A ±J spin glass on the honeycomb lattice, repeating every 32 sites

The infinite honeycomb lattice consists of the integer points (x, y) with x − y not divisible by 3, with metric R² = x² + xy + y². Spins σ = ±1 have H = −Σ J σσ′, with bonds on the pairs at R² = 1. The couplings have periods (4,4) and (−4,8). A cell's sites are a (1,0), b (0,1), c (2,1), d (0,2), e (1,2), f (3,2), g (−1,3), h (1,3), i (2,3), j (4,3), k (−1,4), l (0,4), m (2,4), n (3,4), o (−2,5), p (0,5), q (1,5), r (3,5), s (−2,6), t (−1,6), u (1,6), v (2,6), w (−3,7), x (−1,7), y (0,7), z (2,7), A (−2,8), B (0,8), C (1,8), D (−1,9), F (1,9), G (0,10). Two letters name a bond, which may cross into the next cell. Unless listed, J = 1.

Sample 1: J = −1 on de, fi, mn, uy, yB, zC, BD, CF, FG.
Sample 2: J = −1 on ab, ce, cD, fD, gz, hi, ko, lp, mq, nr, os, pq, pt, tx, uv, uy, vz, CF.
Sample 3: J = −1 on aA, br, cD, jw, vz, BC.
Sample 4: J = −1 on bd, br, dg, eh, gk, im, mn, mq, nr, pq, uy, xA, CF.

Bound each sample's ground-state energy per cell, E₀, over all configurations of the infinite lattice.

Per cell, E = −S + 2W, where S is the sum of the strengths |J|, and W is that sum over the broken (positive) terms. A loop with a negative product of J is frustrated: it must break a bond. If such loops are weighted so that those through each term add to at most its strength, their total weight is at most W. Those tried here repeat no letter, and loops must close in the infinite lattice.

Sample 1 has S = 48. Its shortest candidates have 6 terms (abdecA, cehifD, dehlkg, fDBCFG, jwsoFG, mnrvuq, pquyxt, uvzCBy), and the best weights give W ≥ 4. Breaking FG in every cell and ce, de, eh, qu, uv, uy in 1/2 of the cells would pay for these, but gives abdgklhifDcA no break. Allowing up to 10, 12 terms (38, 58 candidates) gives 4, 5.
The certificate puts weight 1 on jwsoFG; 1/2 on abdecA, cehifD, dehlkg, mnrvuq, pquyxt, uvzCBy, abdgklhifDcA, mnrvzCByxtpq. So E₀ ≥ −48 + 2·5 = −38.
Setting σ = +1 only on i, m, B, C breaks de, hi, mq, uy, FG, so W = 5 and E₀ = −38. The shortest loops proved 80% of W. A ground state can break terms with spare strength only at zero density, and here these are aw, br, fG, gz, im, jn, ko, lp, st, xA, BD, CF.

Sample 2 has S = 48. Its shortest candidates have 6 terms (awstxA, cAxyBD, gkoFCz, jwsoFG, mnrvuq, uvzCBy), and the best weights give W ≥ 3.
The certificate puts weight 1 on cAxyBD, jwsoFG, mnrvuq. So E₀ ≥ −48 + 2·3 = −42.
Setting σ = −1 only on a, c, f, i, j, m, n, o, p, x, y, z, B, C, D, and reversing all spins with each step of (−4,8), breaks oF, uv, xA, so W = 3 and E₀ = −42.

Sample 3 has S = 48. Its shortest candidates have 6 terms (abdecA, awstxA, cAxyBD, cehifD, fDBCFG, jwsoFG), and the best weights give W ≥ 3.
The certificate puts weight 1/2 on awstxA, abdecA, cAxyBD, cehifD, fDBCFG, jwsoFG. So E₀ ≥ −48 + 2·3 = −42.
Setting σ = +1 only on c, z, A, C, F, and reversing all spins with each step of (4,4), breaks ce, xA, FG, so W = 3 and E₀ = −42.

Sample 4 has S = 48. Its shortest candidates have 6 terms (abdecA, awstxA, bdgzvr, cAxyBD, cehifD, dehlkg, fDBCFG, himqpl, mnrvuq, uvzCBy), and the best weights give W ≥ 5.
The certificate puts weight 1/2 on awstxA, abdecA, bdgzvr, cAxyBD, cehifD, dehlkg, fDBCFG, himqpl, mnrvuq, uvzCBy. So E₀ ≥ −48 + 2·5 = −38.
Setting σ = +1 only on c, d, e, g, m, q, r, u, v, z, A, C breaks aA, cD, dg, mq, BC, so W = 5 and E₀ = −38.

All this took 0.5 s, with the cell's loops already listed.